Proving Temple's hypothesis for ¹A₁′, ³E′ and ¹E′ in B₃¹³⁺ (equilateral triangle, R = 0.4 bohr)

Two electrons move in the continuum around fixed nuclei: B(1), B(2) and B(3) form an equilateral triangle of side R, where R = 0.4. In atomic units Ĥ = h₁ + h₂ + 1/r₁₂, with h = −∇²/2 − 5/r_B(1) − 5/r_B(2) − 5/r_B(3). Energies omit the nuclear repulsion, 3·25/0.4 = 187.5. The point group is D3h, with B(1) at (0.23, 0, 0), B(2) at (−0.12, 0.20, 0) and B(3) at (−0.12, −0.20, 0). In each of the sectors ¹A₁′ (totally symmetric), ³E′ (transforming like x) and ¹E′, the levels are E₀ ≤ E₁ ≤ …, with each multiplet counted once. How much repulsion must a bound on E₁ keep for Temple's inequality to bound E₀?

Bounds are rounded outwards (lower ones and ρ down, upper ones up). Gaps and widths come from the printed numbers, and the gaps are rounded up.

For a normalized ψ of K symmetrized correlated Gaussians, λ = ⟨Ĥ⟩ is an upper bound and r = (Ĥ − λ)ψ is the residual. If λ < ρ ≤ E₁, then (Ĥ − E₀)(Ĥ − ρ) ≥ 0, which gives Temple's E₀ ≥ λ − ‖r‖²/(ρ − λ). Even with half its kinetic energy, h is certified to stay above −56. So with T the electrons' kinetic energy and any s > 0, Ĥ + c ≥ (T + s)/2 for c = 112 + s/2. Dividing the product by Ĥ + c discounts the residual's short wavelengths, and gives the weighted bound E₀ ≥ λ − μ(ρ + c)/(ρ − λ) for a certified μ ≥ 2⟨r|(T + s)⁻¹|r⟩. Both norms are rounded up far enough to cover the rounding of λ.

The states of h below −5.1 are counted by the eigenvalues above 1 of its Birman–Schwinger kernel. Expanding that in 1950 Sturmians, with a bound on the rest, shows that eigenvalue number 31 is at most 0.961, so there are only 30: 7×a₁′ + 6×e′ + 4×a₂″ + 3×e″ + a₂′. Gaussian orbitals |i⟩ approximate those, and 2×e′ + e″ + 2×a₁′ + a₂″ more, marked °, allow for correlation. Bounds on their residuals prove h ≥ Σ eᵢ|i⟩⟨i| − 5.1(1 − P), where P projects on all 39. These are the main ones used below, with their radius about the centre of charge and their e:

orbital | √⟨r²⟩ | e
1a₁′ | 0.289 | −42.951
1e′ | 0.397 | −27.876
2a₁′ | 0.724 | −16.543
2e′ | 0.72 | −13.512
3e′ | 0.94 | −11.752
4a₁′ | 1.4 | −8.674
4e′ | 1.4 | −7.414
7a₁′ | 2.2 | −5.321
7e′° | 0.82 | −3.264
8e′° | 0.85 | −1.542
9a₁′° | 1.0 | −0.097

Without repulsion a configuration has its bare energy, the sum of its e. A state with an electron outside P is only known to lie above −42.951 − 5.1 = −48.051, a ceiling on every bound from these orbitals. Bazley's projection restores part of the repulsion: by Cauchy–Schwarz, 1/r₁₂ is at least the operator that is (Q r₁₂ Q)⁻¹ on a set Q of configurations and 0 elsewhere, so that replacement lowers every level. A bound is set either by an eigenvalue of the matrix inside Q or by something left outside. Q starts from the lowest two configurations. Each later step adds the lowest one outside if that holds the bound down, and otherwise the one that gains most at that step. The first few give a certificate: with their bare energies D on a diagonal and a rounded matrix M ≥ Q r₁₂ Q, completing squares in D + M⁻¹ − x leaves as many negative ones as there are eigenvalues below x. That is done with the exact M⁻¹ and shown rounded, without terms under 0.0005, and rounding M and x can leave it a little below the table's row for the same configurations. The conclusions use each table's last row, and not these short certificates. Each table also shows how far below λ the two bounds on E₀ fall with that ρ, rounded up.

¹A₁′ has 9·10/2 (a₁′⊗a₁′) + 8·9/2 (e′⊗e′) + 5·6/2 (a₂″⊗a₂″) + 4·5/2 (e″⊗e″) + 1·2/2 (a₂′⊗a₂′) = 107 configurations. With K = 128 (57 s), λ = −82.5285209, ‖r‖² = 3.76, s = 20, c = 122 and μ = 8.12×10⁻⁶.

added to Q | its bare energy | ρ set by | ρ | ρ − λ | Temple gap | weighted gap
nothing |  | 1a₁′ 2a₁′ | −59.50 | 23.0285209 | 0.164 | 0.0000221
(1a₁′)² | −42.951 − 42.951 = −85.902 | 1a₁′ 2a₁′ | −59.50 | 23.0285209 | 0.164 | 0.0000221
1a₁′ 2a₁′ | −42.951 − 16.543 = −59.494 | Q's matrix | −58.05 | 24.4785209 | 0.154 | 0.0000213
1a₁′ 4a₁′ | −42.951 − 8.674 = −51.625 | Q's matrix | −57.99 | 24.5385209 | 0.154 | 0.0000212
1a₁′ 9a₁′° | −42.951 − 0.097 = −43.048 | Q's matrix | −57.94 | 24.5885209 | 0.153 | 0.0000212
1a₁′ 7a₁′ | −42.951 − 5.321 = −48.272 | Q's matrix | −57.88 | 24.6485209 | 0.153 | 0.0000212
1e′ 3e′ | −27.876 − 11.752 = −39.628 | Q's matrix | −57.86 | 24.6685209 | 0.153 | 0.0000212
all 107 |  | Q's matrix | −57.74 | 24.7885209 | 0.152 | 0.0000211

Dropping the repulsion already gives ρ > λ. For the first three, with x = −57.991:

rows of M | rows of M⁻¹, to four decimals | diagonal of D + M⁻¹ − x
0.375  −0.095  −0.038 | 2.7832  0.4046  0.1389 | −25.1278
−0.095  0.719  −0.191 | 0.4046  1.5053  0.2298 | 0.0023
−0.038  −0.191  1.318 | 0.1389  0.2298  0.7960 | 7.1620

The quadratic form is about −25.128(v₁ − 0.016v₂ − 0.006v₃)² + 7.163(v₃ + 0.032v₂)² + 0.0013v₂². Outside Q nothing is below (1e′)² at −55.752, so E₁ ≥ −57.991, against the table's −57.99.

³E′ has 9·8 (a₁′⊗e′) + 8·7/2 (e′⊗e′) + 8·1 (e′⊗a₂′) + 5·4 (a₂″⊗e″) + 4·3/2 (e″⊗e″) = 134 configurations. With K = 128 (56 s), λ = −68.634742, ‖r‖² = 8.00, s = 20, c = 122 and μ = 7.78×10⁻⁵.

added to Q | its bare energy | ρ set by | ρ | ρ − λ | Temple gap | weighted gap
nothing |  | 1a₁′ 2e′ | −56.47 | 12.164742 | 0.658 | 0.000420
1a₁′ 1e′ | −42.951 − 27.876 = −70.827 | 1a₁′ 2e′ | −56.47 | 12.164742 | 0.658 | 0.000420
1a₁′ 2e′ | −42.951 − 13.512 = −56.463 | Q's matrix | −55.08 | 13.554742 | 0.591 | 0.000385
1a₁′ 4e′ | −42.951 − 7.414 = −50.365 | Q's matrix | −55.03 | 13.604742 | 0.589 | 0.000383
1a₁′ 7e′° | −42.951 − 3.264 = −46.215 | Q's matrix | −54.97 | 13.664742 | 0.586 | 0.000382
1e′ 2e′ | −27.876 − 13.512 = −41.388 | Q's matrix | −54.96 | 13.674742 | 0.586 | 0.000382
1a₁′ 8e′° | −42.951 − 1.542 = −44.493 | Q's matrix | −54.96 | 13.674742 | 0.586 | 0.000382
all 134 |  | Q's matrix | −54.92 | 13.714742 | 0.584 | 0.000381

Dropping the repulsion already gives ρ > λ. For the first three, with x = −55.028:

rows of M | rows of M⁻¹, to four decimals | diagonal of D + M⁻¹ − x
0.521  −0.036  −0.013 | 1.9275  0.1048  0.0331 | −13.8715
−0.036  0.724  −0.197 | 0.1048  1.4427  0.2068 | 0.0077
−0.013  −0.197  1.381 | 0.0331  0.2068  0.7539 | 5.4169

The quadratic form is about −13.872(v₁ − 0.008v₂ − 0.002v₃)² + 5.417(v₃ + 0.038v₂)² + 0.0006v₂². Outside Q nothing is below 1a₁′ 3e′ at −54.703, so E₁ ≥ −55.028.

¹E′ has 9·8 (a₁′⊗e′) + 8·9/2 (e′⊗e′) + 8·1 (e′⊗a₂′) + 5·4 (a₂″⊗e″) + 4·5/2 (e″⊗e″) = 146 configurations. With K = 128 (54 s), λ = −67.439995, ‖r‖² = 7.34, s = 20, c = 122 and μ = 9.11×10⁻⁵.

added to Q | its bare energy | ρ set by | ρ | ρ − λ | Temple gap | weighted gap
nothing |  | 1a₁′ 2e′ | −56.47 | 10.969995 | 0.670 | 0.000545
1a₁′ 1e′ | −42.951 − 27.876 = −70.827 | 1a₁′ 2e′ | −56.47 | 10.969995 | 0.670 | 0.000545
1a₁′ 2e′ | −42.951 − 13.512 = −56.463 | (1e′)² | −55.76 | 11.679995 | 0.629 | 0.000517
(1e′)² | −27.876 − 27.876 = −55.752 | Q's matrix | −55.08 | 12.359995 | 0.594 | 0.000494
1a₁′ 4e′ | −42.951 − 7.414 = −50.365 | Q's matrix | −55.03 | 12.409995 | 0.592 | 0.000492
1a₁′ 7e′° | −42.951 − 3.264 = −46.215 | Q's matrix | −54.98 | 12.459995 | 0.590 | 0.000491
1e′ 2e′ | −27.876 − 13.512 = −41.388 | Q's matrix | −54.97 | 12.469995 | 0.589 | 0.000490
all 146 |  | Q's matrix | −54.93 | 12.509995 | 0.587 | 0.000489

Dropping the repulsion already gives ρ > λ. For the first three, with x = −55.077:

rows of M | rows of M⁻¹, to four decimals | diagonal of D + M⁻¹ − x
0.383  −0.035  −0.055 | 2.6715  0.1688  0.3144 | −13.0785
−0.035  0.716  −0.087 | 0.1688  1.4366  0.2612 | 0.0506
−0.055  −0.087  0.514 | 0.3144  0.2612  2.0234 | 1.3484

The quadratic form is about −13.078(v₁ − 0.013v₂ − 0.024v₃)² + 1.356(v₃ + 0.196v₂)² + 0.0009v₂². Outside Q nothing is below 1a₁′ 3e′ at −54.703, so E₁ ≥ −55.077.

Below, E₀ is enclosed by λ and the smallest gap. Separate Ritz calculations bound E₁ from above. The width of E₀'s enclosure is given relative to the ionization energy (the ion's ground energy, from a separate trial function, less this level's upper bound: −42.945 + 82.528 = 39.583 for ¹A₁′, −42.945 + 68.634 = 25.689 for ³E′, −42.945 + 67.439 = 24.494 for ¹E′).

sector | leading configurations of E₀ → E₁ (uncertified) | E₀ | width | E₁ | E₁ − E₀
¹A₁′ | (1a₁′)² (over 99%) → 1a₁′ 2a₁′ (99%) | [−82.5285420, −82.5285209] | 0.000053% | [−57.74, −57.633] | [24.788, 24.896]
³E′ | 1a₁′ 1e′ (over 99%) → 1a₁′ 2e′ (99%) | [−68.635123, −68.634742] | 0.0015% | [−54.92, −54.844] | [13.714, 13.792]
¹E′ | 1a₁′ 1e′ (over 99%) → 1a₁′ 2e′ (91%) | [−67.440484, −67.439995] | 0.0020% | [−54.93, −54.854] | [12.509, 12.587]

The second Ritz value of ψ's Gaussians, −57.432 in ¹A₁′, −54.179 in ³E′ and −54.085 in ¹E′, is above E₁ and would be a false ρ. The lowest triplet is ³E′, as the same methods give ³A₂″ ≥ −61.517, ³A₁′ ≥ −57.963, ³A₂′ ≥ −53.708 and at least −53.506 in every other sector.